Conserved strings in an Ising model with transverse fields on some sites on a bow tie

Each site has a spin ½ with Pauli matrices X, Y, Z, and a string is a product of these. Find the lowest eigenvalue E₀, and the next, of
  (a) H = −Z₁Z₂ + 3Z₁Z₃ + 3Z₂Z₃ + 3Z₃Z₄ + 3Z₃Z₅ − Z₄Z₅ − 4X₁
  (b) H = 2Z₁Z₂ + 2Z₁Z₃ + 2Z₂Z₃ + 2Z₃Z₄ + 2Z₃Z₅ + 2Z₄Z₅ − 3X₁
  (c) H = Z₁Z₂ + Z₁Z₃ + Z₂Z₃ + Z₃Z₄ + Z₃Z₅ + Z₄Z₅ − 2X₄
  (d) H = −Z₁Z₂ + 3Z₁Z₃ + 3Z₂Z₃ − Z₃Z₄ + 3Z₃Z₅ − 3Z₄Z₅ − X₂

Lower bounds are rounded down. Percentages come from the rounded numbers as printed.

(a) A sum Σ aP of mutually anticommuting strings squares to Σ a², so it is at least −√(Σ a²). Splitting the terms into such groups,
  −4X₁ + 3Z₁Z₃ ≥ −√(16 + 9) = −5
  −Z₁Z₂ + 3Z₂Z₃ + 3Z₃Z₄ + 3Z₃Z₅ − Z₄Z₅ ≥ −11 (term by term)
and E₀ ≥ −16.

The independent strings q₁ = Z₂Z₃, q₂ = Z₃Z₄ and q₃ = Z₃Z₅ commute with each other and with every term, so each can be set to ±1. Since Z₁Z₃ = q₁·Z₁Z₂, Z₂Z₃ = q₁, Z₃Z₄ = q₂, Z₃Z₅ = q₃, Z₄Z₅ = q₂q₃,
  H = 3q₁ + 3q₂ + 3q₃ − q₂q₃ + (−1 + 3q₁)Z₁Z₂ − 4X₁.
Here Z₁Z₂ and X₁ anticommute. In a sector their sum is traceless, and gives a square root with either sign.

Each row is a sector. Its lowest level is the constant, if any, minus the length of each vector of coefficients.
q₁ q₂ q₃ | constant | coefficients of Z₁Z₂, X₁ | lowest level
+ + + | 8 | (2, −4) | 8 − 2√5 ≈ 3.528
+ + − | 4 | (2, −4) | 4 − 2√5 ≈ −0.472
+ − + | 4 | (2, −4) | 4 − 2√5 ≈ −0.472
+ − − | −4 | (2, −4) | −4 − 2√5 ≈ −8.472
− + + | 2 | (−4, −4) | 2 − 4√2 ≈ −3.657
− + − | −2 | (−4, −4) | −2 − 4√2 ≈ −7.657
− − + | −2 | (−4, −4) | −2 − 4√2 ≈ −7.657
− − − | −10 | (−4, −4) | −10 − 4√2 ≈ −15.657

Each choice of the q's and of the roots' signs holds two states. So E₀ = −10 − 4√2 ≈ −15.6569, with two states. The next level is −4 − 2√5, and the gap is 6 + 4√2 − 2√5 ≈ 7.1847. The first bound was 2.2% too low.

(b) Grouping the terms,
  −3X₁ + 2Z₁Z₂ ≥ −√(9 + 4) = −√13
  2Z₁Z₃ + 2Z₂Z₃ + 2Z₃Z₄ + 2Z₃Z₅ + 2Z₄Z₅ ≥ −10 (term by term)
and E₀ ≥ −10 − √13 ≥ −13.6056.

As before,
  H = 2q₁ + 2q₂ + 2q₃ + 2q₂q₃ + (2 + 2q₁)Z₁Z₂ − 3X₁.

q₁ q₂ q₃ | constant | coefficients of Z₁Z₂, X₁ | lowest level
+ + + | 8 | (4, −3) | 3
+ + − | 0 | (4, −3) | −5
+ − + | 0 | (4, −3) | −5
+ − − | 0 | (4, −3) | −5
− + + | 4 | (0, −3) | 1
− + − | −4 | (0, −3) | −7
− − + | −4 | (0, −3) | −7
− − − | −4 | (0, −3) | −7

Each choice of the q's and of the roots' signs holds two states. So E₀ = −7, with six states. The next level is −5, and the gap is 2. The first bound was 94% too low.

(c) Grouping the terms,
  −2X₄ + Z₃Z₄ ≥ −√(4 + 1) = −√5
  Z₁Z₂ + Z₁Z₃ + Z₂Z₃ + Z₃Z₅ + Z₄Z₅ ≥ −5 (term by term)
and E₀ ≥ −5 − √5 ≥ −7.2361.

The independent strings q₁ = Z₁Z₂, q₂ = Z₁Z₃ and q₃ = Z₃Z₅ commute with each other and with every term, so each can be set to ±1. Since Z₄Z₅ = q₃·Z₃Z₄, Z₁Z₂ = q₁, Z₁Z₃ = q₂, Z₂Z₃ = q₁q₂, Z₃Z₅ = q₃,
  H = q₁ + q₂ + q₁q₂ + q₃ + (1 + q₃)Z₃Z₄ − 2X₄.
Here Z₃Z₄ and X₄ anticommute. In a sector their sum is traceless, and gives a square root with either sign.

q₁ q₂ q₃ | constant | coefficients of Z₃Z₄, X₄ | lowest level
+ + + | 4 | (2, −2) | 4 − 2√2 ≈ 1.172
+ + − | 2 | (0, −2) | 0
+ − + | 0 | (2, −2) | −2√2 ≈ −2.828
+ − − | −2 | (0, −2) | −4
− + + | 0 | (2, −2) | −2√2 ≈ −2.828
− + − | −2 | (0, −2) | −4
− − + | 0 | (2, −2) | −2√2 ≈ −2.828
− − − | −2 | (0, −2) | −4

Each choice of the q's and of the roots' signs holds two states. So E₀ = −4, with six states. The next level is −2√2, and the gap is 4 − 2√2 ≈ 1.1716. The first bound was 81% too low.

(d) Grouping the terms,
  −X₂ + 3Z₂Z₃ ≥ −√(1 + 9) = −√10
  −Z₁Z₂ + 3Z₁Z₃ − Z₃Z₄ + 3Z₃Z₅ − 3Z₄Z₅ ≥ −11 (term by term)
and E₀ ≥ −11 − √10 ≥ −14.1623.

The independent strings q₁ = Z₁Z₃, q₂ = Z₃Z₄ and q₃ = Z₃Z₅ commute with each other and with every term, so each can be set to ±1. Since Z₂Z₃ = q₁·Z₁Z₂, Z₁Z₃ = q₁, Z₃Z₄ = q₂, Z₃Z₅ = q₃, Z₄Z₅ = q₂q₃,
  H = 3q₁ − q₂ + 3q₃ − 3q₂q₃ + (−1 + 3q₁)Z₁Z₂ − X₂.
Here Z₁Z₂ and X₂ anticommute. In a sector their sum is traceless, and gives a square root with either sign.

q₁ q₂ q₃ | constant | coefficients of Z₁Z₂, X₂ | lowest level
+ + + | 2 | (2, −1) | 2 − √5 ≈ −0.236
+ + − | 2 | (2, −1) | 2 − √5 ≈ −0.236
+ − + | 10 | (2, −1) | 10 − √5 ≈ 7.764
+ − − | −2 | (2, −1) | −2 − √5 ≈ −4.236
− + + | −4 | (−4, −1) | −4 − √17 ≈ −8.123
− + − | −4 | (−4, −1) | −4 − √17 ≈ −8.123
− − + | 4 | (−4, −1) | 4 − √17 ≈ −0.123
− − − | −8 | (−4, −1) | −8 − √17 ≈ −12.123

Each choice of the q's and of the roots' signs holds two states. So E₀ = −8 − √17 ≈ −12.1231, with two states. The next level is −4 − √17, and the gap is 4. The first bound was 17% too low.